Bounds from closed walks for the mass-imbalanced Hubbard model on the honeycomb bilayer at n = 1

Spin-½ electrons move on an infinite two-dimensional lattice with sites A, B, C and D in each cell. Each cell's bonds, with the far end's cell offset in brackets, are of two types:
  α: A–B, C–D, B–A(1,0), D–C(1,0), B–A(0,1), D–C(0,1), with t↑ = 1, t↓ = 0.6
  β (between the layers): A–C, B–D, with t↑ = 1.5, t↓ = 0.9
Each site has four bonds.

  H = Σ_bonds [−t↑ T↑_ij − t↓ T↓_ij] + Σ_sites U d_i,

with T↑_ij = c†_i↑ c_j↑ + h.c., T↓_ij = c†_i↓ c_j↓ + h.c., n_i = n_i↑ + n_i↓ and d_i = n_i↑ n_i↓. Here U = 6. There is n = 1 electron per site, with any magnetization, and e is the ground-state energy per site. What do closed walks prove about e and ⟨d⟩?

Bounds are rounded outwards (lower ones down, upper ones up). Gaps come from the printed bounds, as does the percentage after “at least”, which is rounded down.

The Langer–Mattis bound. The lattice is bipartite, with A and D on one side and B and C on the other, so averaging over particle–hole conjugation makes every ⟨n_iσ⟩ = ½. Then b_iσ = (2n_i,−σ − 1)c_iσ has {b, b†} = 1 and ⟨{c, b†}⟩ = 0, so c and b obey Pauli's principle as two orbitals would. Since d = (c†b + b†c)/4 + n_σ/2, H is quadratic in them apart from U/4 per site, and a level ε of the spin-up hopping matrix gives the block [[ε, 0.9375], [0.9375, 0]] for spin up and 0.6 times that for spin down, with U shared in the ratio of the hoppings. Filling the negative levels gives
  e ≥ 1.5 − avg √(0.64ε² + 2.25),
where avg is the mean over that matrix's spectrum. The Fermi sea of the mean hopping in a staggered magnetic field ±Δ has ⟨d_i⟩ = ¼ − m_i², m_i being its staggered shift of ⟨n_i↑⟩. With |U|m² ≥ 2Δm − Δ²/|U|,
  e ≤ 1.5 + Δ²/6 − avg √(0.64ε² + Δ²).

At wave vector k the levels solve ε⁴ − (10.5 + 4 cos k₁ + 4 cos k₂ + 4 cos(k₁ − k₂))ε² + 6.5625 + 7 cos k₁ + 7 cos k₂ + 2 cos 2k₁ + 4 cos(k₁ + k₂) + 7 cos(k₁ − k₂) + 2 cos 2k₂ + 4 cos(2k₁ − k₂) + 4 cos(k₁ − 2k₂) + 2 cos(2k₁ − 2k₂) = 0. Let w count the walks of j steps to each site, weighted by the product of their t. Then Σw², averaged over the start, is M_2j = avg ε^2j.
  From A (and likewise B, C and D), by j:
    1: 1.5 on C; 1 on B(−1,0), B(0,−1), B. Σw² = 5.25.
    2: 5.25 on A; 3 on D(−1,0), D(0,−1), D; 1 on A(−1,0), A(−1,1), A(0,−1), A(0,1), A(1,−1), A(1,0). Σw² = 60.5625.
    3: 16.875 on C; 11.75 on B(−1,0), B(0,−1), B; 4.5 on C(−1,0), C(−1,1), C(0,−1), C(0,1), C(1,−1), C(1,0); 2 on B(−1,−1), B(−1,1), B(1,−1); 1 on B(−2,0), B(−2,1), B(0,−2), B(0,1), B(1,−2), B(1,0). Σw² ≈ 838.45.
    4: 60.5625 on A; 43.5 on 3 sites; 21.5 on 6 sites; 12 on 3 sites; 6 on 6 sites; 2 on 6 sites; 1 on 6 sites. Σw² ≈ 12796.
Carried on to j = 6, this gives M_2 = 5.25, M_4 = 60.5625, M_6 ≈ 838.45, M_8 ≈ 12796, M_10 ≈ 207620 and M_12 ≈ 3508100. Numbers marked ≈ are rounded from exact fractions, which the later steps use.

In x = ε², the square root has negative even derivatives and positive odd ones. So Gauss's quadrature overestimates its mean, and Radau's, with an extra node at x = 0, underestimates it.
  One Gauss node, at M_2: e ≥ 1.5 − √(0.64 × 5.25 + 2.25) ≥ −0.8686.
  One Radau node, at M_4/M_2 = 323/28 with weight M_2²/M_4 = 147/323, and Δ = 2.6: 1.5 + 169/150 − (176/323) × 2.6 − (147/323)√(0.64 × 323/28 + 6.76) gives e ≤ −0.5015.
More nodes are zeros of the orthogonal polynomials P_(j+1) = εP_j − a_j P_(j−1), with a_j = 5.25, 44/7, 1305/308, 94304/14355, ≈4.2677, ≈4.9641. An equation with ≈ has rounded coefficients, and the nodes solve the exact one. Each sum is of weight × square root, and its bound is certified from unrounded values.
  Gauss, to M_6: 176x² − 2776x + 3915 = 0 at 1.56573 and 14.20700; 0.70855 × 1.80335 + 0.29145 × 3.36786 ≈ 2.25933, so e ≥ −0.7594.
  Radau, to M_8, Δ = 2.6: x² − 22.342x + 98.027 ≈ 0 at 5.99752 and 16.34462; 0.42125 × 2.60000 + 0.40683 × 3.25552 + 0.17192 × 4.14977 ≈ 3.13312, so e ≤ −0.5064.
  Gauss, to M_10: x³ − 26.61x² + 165.34x − 94.932 ≈ 0 at 0.63813, 8.52882 and 17.44291; 0.55036 × 1.63046 + 0.33029 × 2.77641 + 0.11935 × 3.66244 ≈ 2.25147, so e ≥ −0.7515.
  Radau, to M_12, Δ = 2.5: x³ − 31.574x² + 276.25x − 581.55 ≈ 0 at 3.08914, 10.42263 and 18.06216; 0.35248 × 2.50000 + 0.29977 × 2.86828 + 0.25618 × 3.59451 + 0.09157 × 4.22016 ≈ 3.04831, so e ≤ −0.5066.
Walks of 16 steps give −0.7509 ≤ e ≤ −0.5066, and of 24 or 32 steps give −0.7508 ≤ e ≤ −0.5066, in <0.1 s. By Radau's rule the lower formula is at most −0.7507.

Anderson's bound instead spreads one cell of H − μN over equivalent terms of an operator h on the sites A00 B00 C00 D00 A01 A10, numbered from 1, and takes its lowest level over all particle numbers. Sites are named by position, so B10 is site B of cell (1,0). The best weights, at μ = 3, round to
  h = −1.35 T↓_12 − 1.8(T↓_25 + T↓_26)/2 − 0.45 T↓_34 − 0.42 T↓_13 − 1.38 T↓_24 − 2.21 T↑_12 − 3.17(T↑_25 + T↑_26)/2 − 0.62 T↑_34 − 0.61 T↑_13 − 2.39 T↑_24 + 1.88 d_1 + 17.53 d_2 + 1.83 d_3 + 2.22 d_4 + 0.54(d_5 + d_6)/2 − 0.94 n_1 − 8.77 n_2 − 0.91 n_3 − 1.11 n_4 − 0.27(n_5 + n_6)/2.
With 0, 1, 2, … electrons the lowest levels are about 0.00, −10.40, −13.00, −14.12, −14.80, −15.19, −15.283, −15.19, −14.80, −14.11, −13.00, −10.39, 0.00. The proved minimum gives e ≥ [−15.2833 + 3 × 4]/4 ≥ −0.8209. A separate certificate, not shown, has less rounded coefficients, and its own minimum over all particle numbers gives −0.8208.
Below, U varies, and the best bounds' gap is relative to |upper bound|.
U | Langer–Mattis | cluster | upper bound | gap
1.5 | −1.1946 | −1.4650 | −1.1047 | 8.1%
3 | −1.0046 | −1.2012 | −0.8232 | 22%
6 | −0.7508 | −0.8208 | −0.5066 | 48%
12 | −0.4800 | −0.4422 | −0.2724 | 62%
24 | −0.2672 | −0.2098 | −0.1389 | 51%
The cluster is better at U = 12 and 24. At large U the two formulas tend to −6.72/|U| and −3.36/|U|.

At U = 6, a matrix-product state of bond dimension 120 on independent strips improves the upper bound to −0.5376, so at least 12% of the gap between the two 32-step bounds lies on the upper side. Thus −0.7508 ≤ e ≤ −0.5376. The lower bound comes from walks of 32 steps, by a separate certificate that is not shown. Since e is concave in U with slope ⟨d⟩, the chord to U = 24 gives ⟨d⟩ ≥ (−0.2098 + 0.5376)/18 ≥ 0.018, and that to U = 1.5 gives ⟨d⟩ ≤ (−0.5376 + 1.1946)/4.5 ≤ 0.146. Uncertified, the lower formula's slope is 0.066, and the best trial state has 0.063.